Free energy of the Blume–Capel model on the square-kagome lattice

The infinite square-kagome lattice has sites A to F in each cell (x,y). The bonds are A–B, A–C, A–D, A–F(0,−1), B–C(1,0), B–E, B–F(0,−1), C–D, C–E(−1,0), D–E, D–F, E–F and their translates, where a bare letter means cell 0. Each site has a spin σ = +1, 0 or −1. The Boltzmann weight has a factor (4/5)^(σᵢσⱼ) for each bond and 2^(σᵢ²) for each site. Z sums these weights on a box of N sites with free boundaries. Bound p = lim (ln Z)/N, which is −βf per site.

Bounds are rounded outwards (lower ones down, upper ones up). Gaps and percentages come from the printed numbers.

Give the states +, 0, − independent probabilities (2/5, 1/5, 2/5) on every site. By Gibbs–Bogoliubov, p is at least any state's entropy plus its mean log weight, here 1.0549 + (4/5) ln 2, so p ≥ 1.6094.

Order the sites by y, then x, then letter, and write the weight as a product of one factor W per site, which depends on that site and on a few earlier ones, its shield. Summing over the last site turns its W into a number R(shield), and so on backwards, so each site multiplies Z by between min R and max R. Moving a positive factor from some sites in one W to their translates in another leaves p unchanged, and can make R more even. Each site is numbered 0, and its shield 1, 2, … is the first k of its list, but always includes those before the semicolon, with which it interacts.
A: F(0,−1); B(−1,0), E(−1,0), F(1,−1), F(−1,0), F(2,−1)
B: A, F(0,−1); F(1,−1), B(−1,0), E(−1,0), F(2,−1)
C: A, E(−1,0), B(−1,0); B, F(1,−1), F(−1,0)
D: C, A; B, F(1,−1), F(−1,0), F(2,−1)
E: D, B; F(1,−1), F(−1,0), F(2,−1), F(−2,0)
F: E, D; F(−1,0), F(1,−1), F(−2,0), B
Shield states are listed up to reversing all spins.

With nothing moved, only the sites that interact with site 0 matter.
A: W = (4/5)^(σ₀σ₁) · 2^(σ₀²), so R(+) = 8/5 + 1 + 5/2 = 51/10, R(0) = 2×2 + 1 = 5.
B: W = (4/5)^(σ₀σ₁ + σ₀σ₂) · 2^(σ₀²), so R(++) = 32/25 + 1 + 25/8 = 1081/200, R(+0) = R(0+) = 8/5 + 1 + 5/2 = 51/10, R(+−) = R(00) = 2×2 + 1 = 5.
C: W = (4/5)^(σ₀σ₁ + σ₀σ₂ + σ₀σ₃) · 2^(σ₀²), so R(+++) = 1.024 + 1 + 3.906 = 5.930, R(++0) = R(+0+) = R(0++) = 1.280 + 1 + 3.125 = 5.405, R(+0−) = R(+−0) = R(0+−) = R(000) = 2×2.000 + 1 = 5.000, and otherwise R = 5.100.
D: W = (4/5)^(σ₀σ₁ + σ₀σ₂) · 2^(σ₀²), so R(++) = 32/25 + 1 + 25/8 = 1081/200, R(+0) = R(0+) = 8/5 + 1 + 5/2 = 51/10, R(+−) = R(00) = 2×2 + 1 = 5.
E: W = (4/5)^(σ₀σ₁ + σ₀σ₂) · 2^(σ₀²), so R(++) = 32/25 + 1 + 25/8 = 1081/200, R(+0) = R(0+) = 8/5 + 1 + 5/2 = 51/10, R(+−) = R(00) = 2×2 + 1 = 5.
F: W = (4/5)^(σ₀σ₁ + σ₀σ₂) · 2^(σ₀²), so R(++) = 32/25 + 1 + 25/8 = 1081/200, R(+0) = R(0+) = 8/5 + 1 + 5/2 = 51/10, R(+−) = R(00) = 2×2 + 1 = 5.
Hence, rounding outwards, 5 × 5 × 5.000 × 5 × 5 × 5 ≤ e^(6p) ≤ 51/10 × 1081/200 × 5.931 × 1081/200 × 1081/200 × 1081/200, and 1.609 ≤ p ≤ 1.694.

At k = 1, move factors from 1 of B to 0 of A; 2 of B to 0 of F; 2 of D to 0 of A; 2 of F to 0 of D; 1 of F to 0 of E; 1,2 of B to 0,1 of A; 2,3 of C to 0,2 of E; 1,2 of D to 0,1 of C and 1,2 of F to 0,1 of E.
A: W = (4/5)^(σ₀σ₁) · 2^(σ₀²) · (48/47)^(σ₀²) · (47/46)^(σ₀²) · (25/24)^(σ₀σ₁), so R(+) = 40/23 + 1 + 288/115 = 603/115, R(0) = 2×48/23 + 1 = 119/23.
B: W = (4/5)^(σ₀σ₁ + σ₀σ₂) · 2^(σ₀²) · (47/48)^(σ₁² + σ₂²) · (24/25)^(σ₁σ₂), so R(++) = 1.1781 + 0.9204 + 2.8763 ≈ 4.975, R(+0) = R(0+) = 1.567 + 0.979 + 2.448 = 4.994, R(+−) = 2×1.9974 + 0.9987 ≈ 4.994, R(00) = 2×2.000 + 1 = 5.000.
C: W = (4/5)^(σ₀σ₁ + σ₀σ₂ + σ₀σ₃) · 2^(σ₀²) · (14/15)^(σ₂σ₃) · (25/24)^(σ₀σ₁ + σ₂²σ₃²), so R(+++) = 1.037 + 0.972 + 3.646 = 5.655, R(++0) = R(+0+) = 5.333, R(++−) = R(+−+) = 5.655, R(+00) = 5.067, R(+0−) = R(+−0) = 5.003, R(+−−) = 2.532 + 0.972 + 1.493 = 4.997, R(0++) = 5.255, R(0+0) = R(00+) = 5.100, R(0+−) = 5.580, R(000) = 5.000.
D: W = (4/5)^(σ₀σ₁ + σ₀σ₂) · 2^(σ₀²) · (46/47)^(σ₂²) · (48/47)^(σ₀²) · (24/25)^(σ₁σ₂), so R(++) = 1.2282 + 0.9396 + 2.9986 ≈ 5.166, R(+0) = 1.634 + 1 + 2.553 = 5.187, R(+−) = 2×2.082 + 1.020 = 5.184, R(0+) = 1.599 + 0.979 + 2.499 = 5.077, R(00) = 2×2.0426 + 1 ≈ 5.085.
E: W = (4/5)^(σ₀σ₁ + σ₀σ₂) · 2^(σ₀²) · (48/47)^(σ₀²) · (15/14)^(σ₀σ₂) · (25/24)^(−σ₀²σ₂² + σ₀σ₁), so R(++) = 1.401 + 1 + 2.745 = 5.146, R(+0) = 1.702 + 1 + 2.451 = 5.153, R(+−) = 1.906 + 1 + 2.017 = 4.923, R(0+) = 1.6807 + 1 + 2.2877 ≈ 4.968, R(00) = 2×2.0426 + 1 ≈ 5.085.
F: W = (4/5)^(σ₀σ₁ + σ₀σ₂) · 2^(σ₀²) · (48/47)^(σ₀² − σ₁² − σ₂²) · (24/25)^(σ₁σ₂), so R(++) = 1.203 + 0.920 + 2.938 = 5.061, R(+0) = R(0+) = 1.600 + 0.979 + 2.500 = 5.079, R(+−) = 2×2.040 + 0.999 = 5.079, R(00) = 2×2.0426 + 1 ≈ 5.085.
Hence, rounding outwards, 119/23 × 4.974 × 4.997 × 5.076 × 4.923 × 5.061 ≤ e^(6p) ≤ 603/115 × 5.000 × 5.656 × 5.188 × 5.154 × 5.086, and 1.616 ≤ p ≤ 1.652.

Next, arbitrary moved factors are optimized for each side separately, the lower one by a local search. The upper bound is then the Markov entropy decomposition, which replaces the entropy per site by that of a site given its shield. Gaps are relative to Δ = p − 1.5607, the gain over uniformly random states, which is 0.0771 at the midpoint of the best bounds.
k | shield states | p ≥ | p ≤ | gap/Δ | time
1 | 36 | 1.628 | 1.646 | 23% | 0.2 s
2 | 39 | 1.629 | 1.646 | 22% | 0.3 s
3 | 84 | 1.6370 | 1.6386 | 2.1% | 0.3 s
4 | 246 | 1.63771 | 1.63797 | 0.34% | 0.5 s
5 | 732 | 1.637835 | 1.637848 | 0.017% | 1 s
6 | 2,190 | 1.6378393 | 1.6378431 | 0.0049% | 11 s

The Bethe approximation, 1.6416, lies 4.9% of Δ above the best upper bound. At k = 4, the upper bound is 1.694 with nothing moved, 1.6779 with one-site factors, 1.63805 with pairs and 1.63797 with triples, as with all factors.

The local distribution that attains the k = 6 upper bound has, uncertified, ⟨σᵢσⱼ⟩ = −0.120 and ⟨σᵢ²⟩ = 0.810, against 0 and 0.800 in the product state. With the weight 2^(σᵢ²) changed to w^(σᵢ²), the bounds on p are these.
w | product state ≥ | k = 4 ≥ | k = 4 ≤
5/4 | 1.252 | 1.27572 | 1.27590
3/2 | 1.386 | 1.41141 | 1.41162
5/3 | 1.466 | 1.49265 | 1.49288
2 | 1.609 | 1.63771 | 1.63797
5/2 | 1.791 | 1.82221 | 1.82251
3 | 1.945 | 1.97796 | 1.97828
5 | 2.397 | 2.43352 | 2.43390